Stability against breakup of a biexciton with hole masses 5 and 1 and electron masses 3 and 1.5 in a plane

Four point charges move in a continuous plane, with H = Σ pᵢ²/2mᵢ + Σᵢ<ⱼ qᵢqⱼ/rᵢⱼ and ħ = 1. Particles 1 to 4 have charges +1, −1, −1, +1 and masses 5, 3, 1.5, 1. E is the bottom of the spectrum, at zero total momentum. Labels such as 12 name groups of particles. Is there a bound state, and by how much?

All bounds are rounded outwards (lower ones down, upper ones up), with T and the required −V rounded up. Percentages come from the printed numbers and, except the first trial function's, are rounded down.

By the HVZ theorem the continuum starts at the lowest breakup into two fragments. A trial energy proves binding only against lower bounds on those. A fragment with no attraction counts as 0, and a pair with attraction −g/r and ν = 1/mᵢ + 1/mⱼ has −2g²/ν. Triples are bounded below by a verified local energy (Barta) or by their pairs. Upper bounds come from Gaussians or from their own breakups. Rounded outwards:
12: g = 1, ν = 8/15, energy −3.75
13: g = 1, ν = 13/15, energy [−2.3077, −2.3076]
24: g = 1, ν = 4/3, energy −1.5
34: g = 1, ν = 5/3, energy −1.2
123: [−3.7783, −3.7616], at least 0.30% below its pair 12
124: [−3.7579, −3.7500], not shown to be below its pair 12
134: [−2.3173, −2.3101], at least 0.10% below its pair 13
234: [−1.5887, −1.5735], at least 4.9% below its pair 24

The breakups are:
fragments | their charges | energy
12 + 34 | 0, 0 | −4.95
13 + 24 | 0, 0 | [−3.8077, −3.8076]
123 + 4 | −1, +1 | [−3.7783, −3.7616]
124 + 3 | +1, −1 | [−3.7579, −3.7500]
134 + 2 | +1, −1 | [−2.3173, −2.3101]
234 + 1 | −1, +1 | [−1.5887, −1.5735]
14 + 23 | +2, −2 | 0
The lowest is 12 + 34.

A first trial function is exp(−Σ aᵢⱼrᵢⱼ²), with a₁₂ = 5.5, a₁₃ = 0.014, a₂₄ = 0.0060, a₃₄ = 0.56 and the rest zero. Its kinetic energy is Σaν ≈ (5.5 × 8/15 + 0.014 × 13/15 + 0.0060 × 4/3 + 0.56 × 5/3) ≈ 3.89. Each ⟨1/r⟩ is √(2π/Ω), where Ω is the pair's resistance in a network of conductances aᵢⱼ: Ω₁₂ = 0.1817, Ω₁₃ = 50.18, Ω₁₄ = 50.89, Ω₂₃ = 50.25, Ω₂₄ = 50.96, Ω₃₄ = 1.772. The potential energy is −5.880 − 0.3539 + 0.3514 + 0.3536 − 0.3511 − 1.883 ≈ −7.76. The total, about −3.87, is 22% short of −4.9500.

Sums of such Gaussians, with every aᵢⱼ locally optimized as a random search adds terms, under a growing cap on their widths, give in ball arithmetic the upper bounds U. Margins are relative, and rounded down.
Gaussians | U | margin below −4.9500 | seconds
1 | −3.87 | −21.9% | 0.04
3 | −4.68 | −5.46% | 0.1
8 | −4.91 | −0.809% | 0.4
20 | −4.9749 | 0.503% | 0.9
60 | −5.0259 | 1.53% | 1.9
200 | −5.0316 | 1.64% | 7.2

U first passes −4.9500 with 20 Gaussians. The system is bound, by at least 0.0816. A separate splitting of H into triples gives E ≥ −5.663, so the binding energy is at most 0.713.

In the last trial state (⟨1/r⟩ is rounded so as to raise the energy, and ⟨r⟩ is uncertified):
pairs | qᵢqⱼ | ⟨1/r⟩ | ⟨r⟩ | ⟨r⟩ of the pair alone
12 | −1 | 7.0067 | 0.298 | 0.267
13 | −1 | 1.8889 | 1.25 | 0.433
14 | +1 | 1.2928 | 1.37 | –
23 | +1 | 1.4054 | 1.30 | –
24 | −1 | 1.5168 | 1.36 | 0.667
34 | −1 | 2.3488 | 0.836 | 0.833
Its potential energy is thus V ≤ −10.063, and its kinetic energy is found to be T ≤ 6.7012/m₁ + 6.4162/m₂ + 1.0853/m₃ + 0.82919/m₄. For other masses the same state, best dilated, gives E ≤ −V²/(4T). That proves binding if it's below each breakup whose fragments don't have opposite charges, since a 1/r tail binds any that do. For example:
change | T | E ≤ | those breakups ≥ | verdict
m₁ × 0.8 | 5.3668 | −4.717 | −4.629 (12 + 34) | bound
m₁ × 1.25 | 4.7637 | −5.314 | −5.255 (12 + 34) | bound
m₂ × 0.8 | 5.5664 | −4.548 | −4.444 (12 + 34) | bound
m₂ × 1.25 | 4.6040 | −5.498 | −5.486 (12 + 34) | bound
m₃ × 0.8 | 5.2126 | −4.856 | −4.841 (12 + 34) | bound
m₃ × 1.25 | 4.8870 | −5.180 | −5.055 (12 + 34) | bound
m₄ × 0.8 | 5.2390 | −4.832 | −4.794 (12 + 34) | bound
m₄ × 1.25 | 4.8659 | −5.202 | −5.114 (12 + 34) | bound
At the original masses it's enough that −V ≥ 9.9814 > √(4 × 5.0317 × 4.9500). The repulsions add up to at most 2.699 and can only raise thresholds, so they could all be 3.0% stronger.